An expectation value from energy bounds for a Coulomb-plus-cubic potential in three dimensions

(a) A particle in three dimensions has H = −∇² + V with V = 4r³ − 16/r (ħ²/2m = 1). E₀ is its lowest energy. Enclose ⟨1/r⟩₀, the average in the eigenstate of energy E₀.
(b) E₀ is its lowest energy with angular momentum ℓ = 2. The rest is as in (a).
(c) E₀ is its lowest energy with angular momentum ℓ = 3. The rest is as in (a).

Bounds are rounded outwards (lower ones down, upper ones up). Gaps and percentages come from the rounded numbers as printed.

(a) The ground state has no node, so work among radial states. Here ∇²ψ = ψ″ + 2ψ′/r, with weight r².

If H + λO ≥ e, then E₀ + λ⟨O⟩₀ ≥ e. With an upper bound on E₀, each sign of λ bounds ⟨O⟩₀ from one side. Here O = 1/r. The state ψ = e^(−ar) has ⟨rⁿ⁺¹⟩/⟨rⁿ⟩ = (n + 3)/(2a), and kinetic energy a². So ⟨H⟩ = a² + 30/a³ − 16a, which has a minimum near a = 8.01, and a = 8 gives E₀ ≤ 64 + 15/256 − 128 = −16369/256 < −63.94. That decimal is used below.

For real W(r), integrating ‖ψ′ + Wψ‖² by parts gives H = A†A + U, with A = d/dr + W and U = V + div W − W², where div W = W′ + 2W/r (it is enough to treat ψ that vanish near r = 0). As A†A ≥ 0, H ≥ inf U, and a number lies under U if the difference can be written with no negative term.

With λ = 1/2, V becomes 4r³ − 31/(2r). For W = r/40 + 31/4,
  div W = 3/40 + 31/(2r) and W² = r²/1600 + 31r/80 + 961/16
  U = 4r³ − r²/1600 − 31r/80 − 4799/80
  U + 1501/25 = 4r³ − r²/1600 − 31r/80 + 21/400 = 4r(r − 1/4)² + (867/448)(r − 14/85)² + 359r²/5600 ≥ 0
so H + (1/2)O ≥ −1501/25 = −60.04. Hence ⟨O⟩₀ ≥ (−1501/25 + 63.94)/(1/2) = 39/5 = 7.8.

With λ = −1/2, V becomes 4r³ − 33/(2r). For W = r/30 + 33/4,
  div W = 1/10 + 33/(2r) and W² = r²/900 + 11r/20 + 1089/16
  U = 4r³ − r²/900 − 11r/20 − 5437/80
  U + 13609/200 = 4r³ − r²/900 − 11r/20 + 33/400 = 4r(r − 1/4)² + (64/33)(r − 33/160)² + 589r²/9900 ≥ 0
so H − (1/2)O ≥ −13609/200 > −68.05. Hence ⟨O⟩₀ ≤ (−13609/200 + 63.94)/(−1/2) = 821/100 = 8.21.

So 7.80 ≤ ⟨1/r⟩₀ ≤ 8.21, a gap of 5.1% of the observable's standard deviation (8.01). Numerically (uncertified) ⟨1/r⟩₀ ≈ 8.011. On the same scale the lower bound misses it by 2.6%, and the upper by 2.5%.

(b) Writing ψ = r²Yf(r), with Y a spherical harmonic, makes f a radial function in 7 dimensions, with ∇²f = f″ + 6f′/r and weight r⁶.

The state f = e^(−a²r²/2) has ⟨rⁿ⁺²⟩/⟨rⁿ⟩ = (n + 7)/(2a²) and ⟨r⟩ = 16/(5√π·a), and kinetic energy 7a²/2. So ⟨H⟩ = 7a²/2 + 256/(5√π·a³) − 256a/(15√π), which has a minimum near a = 2.06, and a = 2 gives E₀ ≤ 14 + 32/(5√π) − 512/(15√π) = 14 − 416/(15√π) < −1.64. That decimal is used below.

For real W(r), integrating ‖f′ + Wf‖² by parts gives H = A†A + U, with A = d/dr + W and U = V + div W − W², where div W = W′ + 6W/r (it is enough to treat f that vanish near r = 0).

With λ = 5, V becomes 4r³ − 11/r. For W = 3r + 3/(5r),
  div W = 21 + 3/r² and W² = 9r² + 18/5 + 9/(25r²)
  U = 4r³ − 9r² + 87/5 − 11/r + 66/(25r²)
  r²(U − 4) = 4r⁵ − 9r⁴ + 67r²/5 − 11r + 66/25 = (r − 5/8)²[4r(r − 9/8)² + 5(r − 93/80)² + 219/160000] + 39r²/40000 + 1469r/128000 ≥ 0
so H + 5O ≥ 4. Hence ⟨O⟩₀ ≥ (4 + 1.64)/5 = 141/125 = 1.128.

With λ = −5, V becomes 4r³ − 21/r. For W = r + 7/2,
  div W = 7 + 21/r and W² = r² + 7r + 49/4
  U = 4r³ − r² − 7r − 21/4
  U + 19/2 = 4r³ − r² − 7r + 17/4 = (r − 5/6)²(4r + 14/3) + (r − 1)² + 1/108 ≥ 0
so H − 5O ≥ −19/2 = −9.5. Hence ⟨O⟩₀ ≤ (−19/2 + 1.64)/(−5) = 393/250 = 1.572.

So 1.128 ≤ ⟨1/r⟩₀ ≤ 1.572, a gap of 90% of the observable's standard deviation (0.492). Numerically (uncertified) ⟨1/r⟩₀ ≈ 1.2925. On the same scale the lower bound misses it by 33%, and the upper by 57%.

(c) Writing ψ = r³Yf(r), with Y a spherical harmonic, makes f a radial function in 9 dimensions, with ∇²f = f″ + 8f′/r and weight r⁸.

The state f = e^(−a²r²/2) has ⟨rⁿ⁺²⟩/⟨rⁿ⟩ = (n + 9)/(2a²) and ⟨r⟩ = 128/(35√π·a), and kinetic energy 9a²/2. So ⟨H⟩ = 9a²/2 + 512/(7√π·a³) − 512a/(35√π), which has a minimum near a = 1.92, and a = 15/8 gives E₀ ≤ 2025/128 + 262144/(23625√π) − 192/(7√π) < 6.61. That decimal is used below.

For real W(r), integrating ‖f′ + Wf‖² by parts gives H = A†A + U, with A = d/dr + W and U = V + div W − W², where div W = W′ + 8W/r (it is enough to treat f that vanish near r = 0).

With λ = 9, V becomes 4r³ − 7/r. For W = 181r/50 − 13/10 + 21/(25r),
  div W = 1629/50 − 52/(5r) + 147/(25r²) and W² = 32761r²/2500 − 2353r/250 + 19429/2500 − 273/(125r) + 441/(625r²)
  U = 4r³ − 32761r²/2500 + 2353r/250 + 62021/2500 − 1902/(125r) + 3234/(625r²)
  r²(U − 451/30) = 4r⁵ − 32761r⁴/2500 + 2353r³/250 + 73313r²/7500 − 1902r/125 + 3234/625 = (r − 4/3)²[(r − 5/6)²(4r + 196393/46875) + 2451r²/62500 + 301r/56250] + 452r/50625 + 58/30375 ≥ 0
so H + 9O ≥ 451/30 > 15.033. Hence ⟨O⟩₀ ≥ (451/30 − 6.61)/9 = 2527/2700 > 0.935.

With λ = −9, V becomes 4r³ − 25/r. For W = 33r/10 + 13/(10r),
  div W = 297/10 + 91/(10r²) and W² = 1089r²/100 + 429/50 + 169/(100r²)
  U = 4r³ − 1089r²/100 + 528/25 − 25/r + 741/(100r²)
  r²(U + 7/2) = 4r⁵ − 1089r⁴/100 + 1231r²/50 − 25r + 741/100 = (r − 3/4)²[4r(r − 3/2)² + (711/100)(r − 413/316)² + 447271/796320] + (361/1260)(r − 291/304)² ≥ 0
so H − 9O ≥ −7/2 = −3.5. Hence ⟨O⟩₀ ≤ (−7/2 − 6.61)/(−9) = 337/300 < 1.124.

So 0.935 ≤ ⟨1/r⟩₀ ≤ 1.124, a gap of 63% of the observable's standard deviation (0.300). Numerically (uncertified) ⟨1/r⟩₀ ≈ 1.0083. On the same scale the lower bound misses it by 24%, and the upper by 39%.